The best order of 6 unequal ions on a ring

6 classical particles move on a circle of radius 1: 2 of kind A (charge q = 1), 2 of kind B (charge q = 3), 1 of kind C (charge q = 4) and 1 of kind D (charge q = 6). A pair at chord distance r adds qq′/r. Find the order in the ground state, and enclose its energy E₀.

Bounds, including the cost of other orders, are rounded outwards (lower ones down, upper ones up), and the closest rival's energy down and its slack up. Percentages come from the printed bounds.

Clusters first. Each pair is best off diametrically opposite, which gives AA 1 × 0.5, AB 4 × 1.5, AC 2 × 2, AD 2 × 3, BB 1 × 4.5, BC 2 × 6, BD 2 × 9, CD 1 × 12. So E₀ ≥ 63. The sum of a triple's three such pair energies has the minimum (certified as below) AAB 3.954 (×2), AAC 5.032 (×1), AAD 7.158 (×1), ABB 8.437 (×2), ABC 10.611 (×4), ABD 14.895 (×4), ACD 18.665 (×2), BBC 19.019 (×1), BBD 25.733 (×1), BCD 30.938 (×2). Each pair lies in 4 triples, and dividing the total by 4 gives E₀ ≥ 70.73. The 15 clusters of 4, divided by 6, give 76.96. The 6 clusters of 5, divided by 4, give 82.29.

In a fixed cyclic order a pair's angle θ stays between 0 and 2π, and with r = 2 sin(θ/2) its energy has a second derivative of at least (1/8)qq′. Under shifts δ with Σqδ = 0, the pairs' Taylor terms ½ × (1/8)qq′(δ − δ′)² add up to (9/8)Σqδ², as Σq = 18. So trial angles with net torques G (per radian) bound their whole order by E ≥ E_trial − Σ (2/9)G²/q. Take ABBCAD at 0, 47, 110.5, 181, 234.5, 297.7 degrees. For each later particle, a row gives the distance, the pair energy and the torque on that particle, each calculated from the angles.
A₁ | 0.797, 3.76176, 4.3257 | 1.643, 1.8256, 0.6332 | 2, 2.00008, −0.0087 | 1.778, 0.56242, −0.1448 | 1.035, 5.79956, −4.7976
B₂ | 1.052, 8.55166, 6.9097 | 1.841, 6.51816, 1.3834 | 1.996, 1.50322, −0.0493 | 1.631, 11.03437, −3.9136
B₃ | 1.154, 10.396, 7.355 | 1.766, 1.69886, 0.4516 | 1.996, 9.01779, −0.2837
C₄ | 0.9, 4.44347, 4.4078 | 1.703, 14.0966, 4.3446
A₅ | 1.048, 5.72534, 4.6532
particle | G | slack
A₁ | −0.0078 | 1.4×10⁻⁵
B₂ | −0.0045 | 1.5×10⁻⁶
B₃ | 0.02 | 3.0×10⁻⁵
C₄ | −0.0227 | 2.9×10⁻⁵
A₅ | 0.0121 | 3.3×10⁻⁵
D₆ | 0.0029 | 3.1×10⁻⁷
The rows' pair energies sum to 13.94942 + 27.60741 + 21.11265 + 18.54007 + 5.72534. The minimum for ABBCAD is therefore in [86.93478, 86.93490].

trial for ABBCAD | lower | upper | gap/E₀
equal spacing | 82.9 | 87.8 | 5.6%
equilibrium rounded to 5° | 86.75 | 87.00 | 0.29%
equilibrium rounded to 1° | 86.925 | 86.937 | 0.014%
equilibrium rounded to 0.1° | 86.93478 | 86.93490 | 0.00014%
Measured from the final upper bound, the cluster bounds leave 28%, 19%, 11% and 5.3%.

The closest rival, ABCBAD, taken at 0, 47.2, 117.6, 188.1, 235.3, 297.6, has the torques −0.014, 0.0003, 0.025, −0.033, −0.004, 0.026, so it can't go below its energy less its slack, 86.9461 − 0.0002 = 86.9459. Certifying all 16 orders (up to rotation and reflection) at their equilibria, in interval arithmetic, took 0.03 s.
rank | order | spacings, each to the nearest degree | E, at least
1 | ABBCAD | 47, 64, 70, 54, 63, 62 | 86.93488
2 | ABCBAD | 47, 70, 70, 47, 62, 62 | 86.9461
3 | ABCABD | 47, 70, 52, 46, 82, 62 | 87.0178
4 | ABBDAC | 46, 64, 83, 63, 53, 51 | 87.0191
5 | ABACBD | 47, 46, 51, 71, 83, 62 | 87.044
6 | ABCADB | 46, 70, 54, 63, 82, 46 | 87.049
7 | AACBBD | 31, 51, 70, 64, 83, 61 | 87.087
8 | ABDBAC | 46, 82, 82, 46, 51, 51 | 87.097
9 | ABBACD | 47, 63, 46, 52, 90, 62 | 87.099
10 | AABCBD | 31, 45, 70, 71, 83, 61 | 87.150
11 | ABABCD | 47, 45, 45, 70, 90, 62 | 87.160
12 | AABBCD | 31, 45, 63, 71, 90, 61 | 87.222
13 | ABABDC | 46, 45, 46, 82, 90, 52 | 87.230
14 | AABDBC | 30, 45, 82, 83, 71, 50 | 87.261
15 | AABBDC | 30, 44, 63, 83, 90, 50 | 87.337
16 | AABCDB | 29, 44, 70, 91, 82, 44 | 87.397
The first equilibrium's energy is at most 86.93489. So 86.93488 ≤ E₀ ≤ 86.93489, and the ground state is ABBCAD. Any inequivalent order costs at least 0.011 more, about 0.013% of E₀.